Moment bounds for a ligand-bridged pair of spin-1 ions, with an extra electron

The cluster has five orbitals and seven electrons, with model parameters in eV:
- ions A and B: orbitals d₁ and d₂ at ε = −3.8; U = 4, J = 0.6
- ligand L: orbital p at ε = 0; no interaction
Each atom has Σ εᵢnᵢ + U Σ nᵢ↑nᵢ↓, plus Kanamori's (U − 5J/2)nᵢnⱼ − 2J Sᵢ·Sⱼ + J(c†ᵢ↑c†ᵢ↓cⱼ↓cⱼ↑ + h.c.) for each pair of its orbitals. The hopping −t Σσ (c†ᵢσ cⱼσ + h.c.) has t = 0.6 for A(d₁)–L(p) and B(d₁)–L(p).

E(S) is this finite model's lowest energy with total spin S, measured from −7.8 eV, the rounded minimum without hopping. Do high-degree operators on single atoms or bilinears between atoms give the better lower bound?

Bounds are rounded outwards (lower ones down, upper ones up). Gaps and percentages come from the printed numbers.

Writing n(s) for n electrons with spin s, the interacting atoms have these lowest energies at and near their fillings:
- A and B: 1(1/2) at −3.8; 2(0) at −4.2; 2(1) at −5.4; 3(1/2) at −2.4; 4(0) at 2.8

Without hopping, a lowest state has 2(1) on A, 2(0) on L and 3(1/2) on B, at −5.4 − 2.4. With it, numerical eigenvectors give E(1/2) ≤ −0.1993 and E(3/2) ≤ −0.2233. For certified lower bounds we minimize ⟨H⟩ over symmetric moments that make ⟨X†Y⟩ positive semidefinite for X and Y in one list for the whole cluster, in a state annihilated by Σnᵢ − 7, by the total Sᶻ − S and S⁺, and by operators that lead to an impossible sector. The list always has 1, c, c† and the bilinears within each atom.

One route adds the bilinears between atoms, which gives the D, Q and G conditions. The other makes each interacting atom's density matrix positive, and adds the spin-½ parts of its cubic operators c†cc and quintic ones c†c†ccc, with adjoints, in which just one orbital, a hopping one, appears an odd number of times. For example, with A's orbitals numbered in order, the commutator of c₁↑ with that atom's energy is −3.8c₁↑ + 4n₁↓c₁↑ + 2.2n₂↑c₁↑ + 2.8n₂↓c₁↑ − 0.6S⁻₂c₁↓ + 0.6c†₁↓c₂↓c₂↑. Spin dressing adds Sᶻc↑ + S⁻c↓, with an ion's spin and another atom's hopping electron.

constraints | moments for each S | seconds | E(1/2) ≥ | E(3/2) ≥ | gap/|E(1/2)|
atomic density matrices | 52, 52 | 0.1 | −0.447 | −0.2234 | 124%
those + cubic | 88, 88 | 0.4 | −0.2797 | −0.2234 | 40%
those + cubic + quintic | 156, 156 | 0.3 | −0.2688 | −0.2234 | 35%
DQG | 91, 91 | 0.2 | −0.687 | −0.2234 | 245%
DQG + atomic density matrices | 96, 96 | 0.5 | −0.2574 | −0.2234 | 29%
both routes | 184, 184 | 0.7 | −0.2325 | −0.2234 | 17%
both + spin dressing | 229, 229 | 1.1 | −0.2163 | −0.2234 | 8.5%

For the doublet, which hopping takes down to −0.199 eV, DQG leaves 7.0 times the gap that the atomic route does. The trial states put the doublet 24 meV above the quartet, and the table proves at least 7 meV. These are some uncertified optimal moments for S = 1/2, each rounded on its own, where a hop is Σσ (c†c + h.c.).

mean of | first row | with cubic | DQG | last row | trial state, symmetrized
electrons in A(d₁) | 1.038 | 1.397 | 1.254 | 1.095 | 1.030
electrons in A(d₂) | 1.527 | 1.146 | 1.262 | 1.437 | 1.499
electrons in L(p) | 1.870 | 1.914 | 1.966 | 1.935 | 1.942
spin squared on A | 1.294 | 1.321 | 1.294 | 1.329 | 1.333
hop A(d₁)–L(p) | 0.696 | 0.449 | 0.234 | 0.369 | 0.348
spin product of A and B | −0.875 | −0.933 | −0.915 | −0.946 | −0.953

Scaling every hopping changes the comparison as follows, leaving out S = 3/2 (within 1 meV throughout).

S | factor | E(S) ≤ | with cubic | gap | DQG | gap
1/2 | 0.25 | −0.0118 | −0.0182 | 54% | −0.559 | 4637%
1/2 | 0.5 | −0.0479 | −0.0720 | 50% | −0.584 | 1119%
1/2 | 2 | −0.8708 | −1.099 | 26% | −1.141 | 31%
1/2 | 4 | −3.3242 | −3.617 | 8.8% | −3.3640 | 1.2%